Free energy of the spin-½ Ising model in a tilted field on the triangular lattice with two types of bond at T = 3

The infinite triangular lattice has sites A and B in each cell (x,y). With a bare letter meaning cell 0, the bonds of type 1 are the translates of A–A(0,1), A–B, A–B(0,−1) and B–B(0,1); those of type 2 are the translates of A–B(−1,0) and A–B(−1,−1). Each site has Pauli matrices X, Y, Z, and H is the sum of ZᵢZⱼ over bonds of type 1, −(1/2) ZᵢZⱼ over bonds of type 2 and −Xᵢ − 2 Zᵢ over sites. Bound f = −T ln tr e^(−H/T) per site.

Bounds are rounded outwards (lower ones down, upper ones up). Gaps and their scale Δ come from the printed numbers, and Δ is rounded up.

Cover the lattice with copies of a tile of N sites. The product of their Gibbs states gives Nf ≤ −T ln tr e^(−H_tile/T) + ⟨cut bonds⟩ (Gibbs–Bogoliubov).

The tile 1 = A, 2 = B has these levels.
on ↑↑, ↑↓, ↓↑, ↓↓, [−3, −1, −1, 0; −1, −1, 0, −1; −1, 0, −1, −1; 0, −1, −1, 5] gives −3.783, −1, −0.546, 5.328
With them unrounded, the trace is e^(1.26092) + e^(1/3) + e^(0.1819) + e^(−1.776) ≈ 6.293, and the cut bonds add 0.377, so f ≤ −2.5706.

The tile 1 = A(0,−1), 2 = B(0,−1), 3 = A, 4 = B, repeated by (1,0) and (0,2), has these levels.
−6.837, −1 − 2√5, −4.933, −3.783, −3.220, −2.305, −1.949, −1 (×2), −0.546, −0.155, −1 + 2√5, 3.605, 5.328, 5.347, 13.448
With them unrounded, the trace is e^(2.28) + e^(1.82) + e^(1.64) + e^(1.26) + e^(1.07) + … ≈ 37.673, and the cut bonds add 0.1470, so f ≤ −2.6849.

These are the bounds from the tiles found to keep the most squared coupling, with times that leave out that search.
N | bonds kept | f ≤ | time
2 | 1 of 6 | −2.5706 | <0.01 s
4 | 5 of 12 | −2.6849 | <0.01 s
6 | 9 of 18 | −2.7058 | 0.02 s
8 | 13 of 24 | −2.7190 | 0.07 s
10 | 17 of 30 | −2.7268 | 1 s

Now order the sites by y, then x, then letter. Give each a shield, a few earlier sites, and let h be its bonds to earlier sites plus its field. By strong subadditivity, f is at least the mean over sites of ⟨h⟩ − T[S(site and shield) − S(shield)]. Each term alone is at least −T ln λmax(R), where R is e^(−h/T) traced over the site.
A has the earlier neighbours B(−1,0), B(0,−1), A(0,−1), B(−1,−1), and R has eigenvalues 2.112 (×2), 2.226 (×4), 2.582 (×4), 3.218 (×3), 4.206 (×2), 5.655.
B has the earlier neighbours A, B(0,−1), and R has eigenvalues 2.112, 2.582 (×2), 4.206. Its shield then grows by B(1,−1), B(−1,0).
So −(3/2) ln(5.655 × 4.206) gives f ≥ −4.76. The Markov entropy decomposition instead minimizes that mean over density matrices that agree wherever their images under H's symmetries overlap, with shields grown to k sites. Its gap to the best tiling's f ≤ −2.7268 is given relative to Δ = 0.721, the most that the best lower bound lets f lie below −T ln 2.
k | unknown averages | f ≥ | gap/Δ | time
2 | 416 | −2.8287 | 14% | 2 s
3 | 489 | −2.8269 | 14% | 2 s
4 | 836 | −2.8004 | 10% | 4 s

These are some uncertified averages in the density matrices that attain those bounds, with a dash where none of them holds the sites.
average | k = 2 | k = 3 | k = 4
⟨ZZ⟩ on A, A(0,1) | −0.117 | −0.122 | −0.120
⟨ZZ⟩ on A, B | −0.114 | −0.117 | −0.083
⟨ZZ⟩ on A, B(−1,0) | 0.245 | 0.240 | 0.209
⟨X⟩ on A | 0.279 | 0.278 | 0.283
⟨Z⟩ on A | 0.270 | 0.267 | 0.275
⟨ZZ⟩ on B(−1,0), B(0,−1) | −0.0003 | 0.056 | 0.084
⟨ZZ⟩ on B(−1,0), A(0,−1) | −0.437 | −0.448 | −0.427
⟨ZZ⟩ on B(0,−1), B(−1,−1) | −0.440 | −0.446 | 0.008
⟨ZZ⟩ on A, B(1,−1) | – | 0.589 | 0.112

With translations as the only lattice symmetry, k = 2 gives −2.8412. For comparison, the high-temperature series −T ln 2 − (29/8)T⁻¹ + (29/4)T⁻² − (1439/192)T⁻³ is no bound. It is set beside the bounds on f here.
T | k = 2 ≥ | tiles ≤ | series
12 | −8.600 | −8.554 | −8.574
6 | −4.641 | −4.568 | −4.596
3 | −2.829 | −2.726 | −2.760
3/2 | −2.094 | −1.965 | −2.455
3/4 | −1.863 | −1.711 | −10.230